Ranking 4 shapes of H₆⁵⁺

Shape I: Sites 1–6 are fixed at (0,0,1), (0,1,1), (1,1,1), (2,1,1), (3,1,0) and (3,1,1), in units of 0.7.
Shape II: Sites 1–6 are fixed at (0,0,0), (0,1,0), (1,1,0), (1,1,1), (2,1,1) and (2,2,1), in units of 0.7.
Shape III: Sites 1–6 are fixed at (0,0,1), (0,1,1), (1,1,0), (1,1,1), (1,2,1) and (2,1,1), in units of 0.7.
Shape IV: Sites 1–6 are fixed at (0,1,1), (1,0,0), (1,1,0), (1,1,1), (1,2,1) and (2,1,1), in units of 0.7.
Each site holds a proton. An electron in ℝ³ has H = −½Δ − Σ Zᵢ/rᵢ in atomic units, Zᵢ being the 6 charges and rᵢ its distances to them. How do I, II, III and IV rank by the ground energy E, and by E + U with the nuclear repulsion U?

Bounds are rounded outwards (lower ones down, upper ones up). Differences and the percentage come from the printed bounds.

First, each one's point group, its repulsion, and the upper bound from an atomic orbital exp(−Zᵢrᵢ) on the best site:
I (C₂): U = 5/0.7 + 2/√0.98 + 2/1.4 + 2/√2.45 + 1/2.1 + 2/√4.9 + 1/√5.39 is in [13.6799, 13.6800]. Site 3 feels the potential 2/0.7 + 1/0.990 + 1/1.4 + 1/1.57 ≈ 5.22, and gives E ≤ −4.06.
II (Ci): U = 5/0.7 + 4/√0.98 + 2/√1.47 + 1/√2.45 + 2/√2.94 + 1/2.1 is in [15.1145, 15.1146]. Site 3 feels the potential 2/0.7 + 2/0.990 + 1/1.21 ≈ 5.70, and gives E ≤ −4.28.
III (C₁): U = 5/0.7 + 6/√0.98 + 1/√1.47 + 1/1.4 + 2/√2.45 is in [16.0205, 16.0206]. Site 4 feels the potential 4/0.7 + 1/0.990 ≈ 6.72, and gives E ≤ −4.55.
IV (Cs): U = 5/0.7 + 6/√0.98 + 2/√1.47 + 1/1.4 + 1/√2.45 is in [16.2065, 16.2066]. Site 4 is as in III.

By Lieb's monotonicity theorem, E can't fall if none of the 15 distances shrinks.
E(II) ≤ E(I): sending II's sites 1–6 to I's 1, 2, 3, 4, 6, 5 stretches R₁₄ from 1.21 to 1.57, R₁₅ from 1.71 to 2.21, R₁₆ from 2.1 to 2.32, R₂₄ from 0.990 to 1.4, R₂₅ from 1.57 to 2.1, R₂₆ from 1.71 to 2.21 and 2 more.

Write E = −k²/2. Relative to −½Δ + k²/2, each k/rᵢ has the eigenvalue 1/n on the nth shell of Sturmians (hydrogen orbitals with exponent k) about its site. Raising these to 1/(N+1) past shell N can only strengthen the attraction, and dropping them only weaken it, so finite matrices enclose E (Birman–Schwinger). The table has these enclosures, and how many of the 6 pairs they order.
N | I | II | III | IV | by E | by E+U | time
2 | [−5.61, −3.98] | [−6.04, −4.70] | [−6.34, −5.17] | [−6.39, −5.27] | 0 | 1 | 40 ms
4 | [−5.23, −5.04] | [−5.82, −5.71] | [−6.201, −6.139] | [−6.271, −6.217] | 6 | 6 | 60 ms
6 | [−5.198, −5.158] | [−5.797, −5.774] | [−6.191, −6.176] | [−6.262, −6.247] | 6 | 6 | 0.2 s
8 | [−5.192, −5.177] | [−5.7929, −5.7840] | [−6.1881, −6.1809] | [−6.2587, −6.2516] | 6 | 6 | 1.0 s

With the best bounds above, the differences in E are III − IV in [0.063, 0.078], II − III in [0.388, 0.405] and I − II in [0.592, 0.616]. So IV < III < II < I. The widest enclosure is 1.4% of the least difference between IV and I, 1.0596. The differences in E + U are II − I in [0.818, 0.843], III − II in [0.501, 0.519] and IV − III in [0.108, 0.123]. So I < II < III < IV.